Random isotopes in a harmonic rhombic chain: the zero-point energy

Atoms of mass 1 on the infinite rhombic chain (each hub A is linked to the next through two B sites in parallel) have one displacement x each. An A site (1/3 of all) has 4 neighbours, and a B site has 2 neighbours. A bond costs ½K(x_i − x_j)², with K = 1. Independently, with probability 2/3, each B atom has its mass multiplied by 3.
Bound the quantum ground-state energy per atom, e, with ħ = 1.

Bounds and ranges, including those in percent, are rounded outwards (lower ends down, upper ends up). Gaps and other percentages come from the printed bounds.

Let ξ = 1 or 1/3 be the factor on a B atom's inverse mass, so that ξ_k = ⟨ξᵏ⟩ = 5/9, 11/27, 29/81, 83/243. With D the force-constant matrix in mass-weighted coordinates, e = ½ tr √D per atom. This is 0.749841 to 0.749878 if every ξ = 1, and 0.567682 to 0.567707 if every ξ = 1/3. It is jointly concave in the ξ's and, as a trace norm, jointly convex in their square roots. By Jensen's inequality, the uniform crystal with ξ = 5/9 gives e ≤ 0.63932, and that with ξ = 0.5158 ≤ ⟨√ξ⟩² gives e ≥ 0.62763. With Φ the force constants, D has the spectrum of D′ = √Φ M⁻¹ √Φ, which is linear in the ξ's. Raising one ξ lowers D′^(−1/2), and with it the slope of e in any other, so e is also concave in the probability. Two pure domains thus give e ≥ 1/3 × 0.749841 + 2/3 × 0.567682 ≥ 0.62840.

At most μ₀ = 1 mode per atom can have ω > 0. The moments μ_k = tr Dᵏ per atom are sums over closed walks on the atoms. Staying has the weight 4/m on A and 2/m on B, and stepping along a bond −K/m. Using one B atom j times brings a factor ξ_j:
μ₁ = 4/3 + (4/3)ξ₁ = 56/27
μ₂ = 16/3 + (8/3)ξ₁ + (8/3)ξ₂ = 640/81
μ₃ = 64/3 + 16ξ₁ + 8ξ₂ + (16/3)ξ₃ = 8600/243
μ₄ = 256/3 + (256/3)ξ₁ + 48ξ₂ + (32/3)ξ₁² + (64/3)ξ₃ + (32/3)ξ₄ = 121648/729

Now 2e sums ω over the modes, and μ_k sums ω²ᵏ. By Hölder's inequality, e ≤ ½√(μ₀μ₁) ≤ 0.7201 and e ≥ ½√(μ₁³/μ₂) ≥ 0.5313. Polynomials that are nonnegative for ω ≥ 0 and have no odd power beyond ω, summed over the modes, do better:
(ω − 1)²(ω − 2)²(ω² + 6ω + 11) = ω⁶ − 12ω⁴ + 75ω² − 108ω + 44 ≥ 0, so 216e ≤ 44μ₀ + 75μ₁ − 12μ₂ + μ₃, or e ≤ 0.6488.
ω(ω − 1.5)²(ω − 2)²(244ω³ + 1708ω² + 4309ω + 4116) = 244ω⁸ − 3194ω⁶ + 16155.25ω⁴ − 47655ω² + 37044ω ≥ 0, so 74088e ≥ 47655μ₁ − 16155.25μ₂ + 3194μ₃ − 244μ₄, or e ≥ 0.5873.

Such polynomials with n double roots need the moments up to μ_2n, and the best roots are Gauss nodes. The moments are exact, from an expansion in the fluctuations of ξ with the listed number of terms.
n | μ_2n/μ_(2n−1) | terms | e ≥ | e ≤ | gap/upper bound | seconds from n − 1 to n
2 | 4.72 | 24 | 0.600 | 0.645 | 7.0% | 0.004
3 | 4.90 | 64 | 0.6147 | 0.6375 | 3.6% | 0.003
4 | 5.00 | 156 | 0.6221 | 0.6337 | 1.8% | 0.004
5 | 5.09 | 340 | 0.6237 | 0.6321 | 1.3% | 0.005
6 | 5.17 | 705 | 0.6252 | 0.6307 | 0.87% | 0.009
8 | 5.29 | 2858 | 0.6269 | 0.6300 | 0.49% | 0.02
10 | 5.37 | 10606 | 0.62752 | 0.62948 | 0.31% | 0.06
12 | 5.43 | 38040 | 0.62792 | 0.62929 | 0.22% | 0.3
14 | 5.47 | 131952 | 0.62813 | 0.62915 | 0.16% | 0.6
16 | 5.51 | 451416 | 0.62829 | 0.62907 | 0.12% | 2
The moments haven't caught up with the lower bound from uniform crystals, and 0.62840 ≤ e ≤ 0.62907.

The random mixture lies at most 0.11% above two pure domains. At other probabilities, with n = 15 or the domains for the lower bound:
probability | μ₁ | μ₂ | e ≥ | e ≤ | excess over domains
0.1 | 116/45 | 1384/135 | 0.73162 (domains) | 0.73208 | at most 0.063%
0.25 | 22/9 | 260/27 | 0.70430 (domains) | 0.70494 | at most 0.091%
0.5 | 20/9 | 232/27 | 0.65876 (domains) | 0.65952 | at most 0.12%
0.75 | 2 | 68/9 | 0.61322 (domains) | 0.61386 | at most 0.11%
0.9 | 28/15 | 104/15 | 0.58589 (domains) | 0.58637 | at most 0.081%